Twelve quantum particles joined as a 3 × 4 grid: bounds from springs

Twelve distinguishable particles of mass 1 move in the two-dimensional continuum at zero total momentum. They are bonded along 1–2, 1–5, 2–3, 2–6, 3–4, 3–7, 4–8, 5–6, 5–9, 6–7, 6–10, 7–8, 7–11, 8–12, 9–10, 10–11, 11–12, and H = Σpᵢ²/2mᵢ + Σ_bonds v(r), with ħ = 1. Bound the ground-state energy E for v = ln r and v = r.

Bounds are rounded outwards (lower ones down, upper ones up), and the constants in their formulas in the safe direction. Percentages come from the printed numbers.

If the kinetic energy is at least Σap², with each p conjugate to its bond, then E is at least the sum of the lowest levels e(a) of ap² + v. The naive split divides each particle's 1/2m equally among its bonds. Any springs kr²/2 on the bonds give a split that wastes nothing: if their ground state has ⟨r²⟩ = D on a bond, then a = kD²/2 and p = Σₗ⟨rₗ·r⟩pₗ/⟨r²⟩ (optimized Hall–Post). In the tables D, a and e are rounded down in turn, and sums count each bond of a row. For k = 1 the normal modes' z = ω² solve (z − 1)(z − 2)(z − 3)²(z − 5)(z² − 4z + 2)(z² − 6z + 7)(z² − 10z + 23) = 0, and are 0.586, 1, 1.59, 2, 3, 3, 3.41, 3.59, 4.41, 5, 6.41, so Σω = ΣD ≈ 18.51.
bonds | naive a | D | a
1–2, 3–4, 9–10, 11–12 | 1/4 + 1/6 = 5/12 | 1.147010 | 0.657815
1–5, 4–8, 5–9, 8–12 | 1/4 + 1/6 = 5/12 | 1.149691 | 0.660894
2–3, 10–11 | 1/6 + 1/6 = 1/3 | 1.096194 | 0.600820
2–6, 3–7, 6–10, 7–11 | 1/6 + 1/8 = 7/24 | 1.022788 | 0.523047
5–6, 7–8 | 1/6 + 1/8 = 7/24 | 1.027844 | 0.528231
6–7 | 1/8 + 1/8 = 1/4 | 0.988000 | 0.488072

For v = ln r, scaling gives e(a) ≥ 0.526508 + (ln a)/2. The best springs obey k ∝ 1/D, solved by iteration (0.1 s) and rounded.
bond | naive e | e at k = 1 | tuned k | D | a | e
1–2 (×4) | 0.0887 | 0.31709 | 0.79 | 1.27379 | 0.64090 | 0.30406
1–5 (×4) | 0.0887 | 0.31942 | 0.79 | 1.27928 | 0.64644 | 0.30837
2–3 (×2) | −0.0228 | 0.27177 | 0.86 | 1.17399 | 0.59264 | 0.26492
2–6 (×4) | −0.0896 | 0.20246 | 0.94 | 1.07058 | 0.53868 | 0.21719
5–6 (×2) | −0.0896 | 0.20739 | 0.93 | 1.08608 | 0.54849 | 0.22621
6–7 | −0.1667 | 0.16786 | 1 | 1.00784 | 0.50787 | 0.18774
Summing over bonds gives E ≥ −0.0403 (naive), 4.48206 (k = 1) and 4.48848 (tuned k). Parabolas α + 0.984 kr²/2 that touch v lie above it, so envelope theory gives Σα + Σω ≤ −7.0728 + 17.1404 × √0.984, and E ≤ 9.9300. A Gaussian with variances sD has ⟨H⟩ ≤ 4.2851/s + 8.5 ln s + 2.3454, so E ≤ 5.0236 at s = 0.504. Write it as exp(−ρ²/4s). Any function of this hyperradius ρ sees at most −0.77911∇² + 17 ln ρ − 23.536 in 22 dimensions, the operator that reproduces those terms, so E ≤ 4.9594.
Thus 4.48848 ≤ E ≤ 4.9594. Relative to ⟨T⟩ = 8.5, the three splits fall short by 59%, 5.6% and 5.5%, and the envelope misses by 58%. Tuning the springs closes 1% of the gap left at k = 1.

For v = r, scaling gives e(a) ≥ 1.73721 a^(1/3). The best springs obey k ∝ 1/√D, solved by iteration (0.2 s) and rounded.
bond | naive e | e at k = 1 | tuned k | D | a | e
1–2 (×4) | 1.297 | 1.510846 | 0.91 | 1.196063 | 0.650907 | 1.505538
1–5 (×4) | 1.297 | 1.513199 | 0.91 | 1.199949 | 0.655144 | 1.508798
2–3 (×2) | 1.204 | 1.465886 | 0.94 | 1.126882 | 0.596835 | 1.462638
2–6 (×4) | 1.152 | 1.399692 | 0.98 | 1.040408 | 0.530399 | 1.406219
5–6 (×2) | 1.152 | 1.404301 | 0.97 | 1.050957 | 0.535687 | 1.410877
6–7 | 1.094 | 1.367771 | 1 | 0.995484 | 0.495494 | 1.374669
Summing over bonds gives E ≥ 20.790 (naive), 24.803093 (k = 1) and 24.803919 (tuned k). Parabolas α + 1 kr²/2 that touch v lie above it, so envelope theory gives Σα + Σω ≤ 9.032 + 17.953 × √1, and E ≤ 26.985. A Gaussian with variances sD has ⟨H⟩ ≤ 4.4882/s + 22.569 √s, so E ≤ 24.897 at s = 0.541. Functions of its hyperradius see at most −0.81604∇² + 4.8667 ρ in 22 dimensions, so E ≤ 24.884.
Thus 24.803919 ≤ E ≤ 24.884. Relative to the best upper bound, the three splits fall short by 16%, 0.33% and 0.32%, and the envelope misses by 8.4%. Tuning the springs closes 1% of the gap left at k = 1.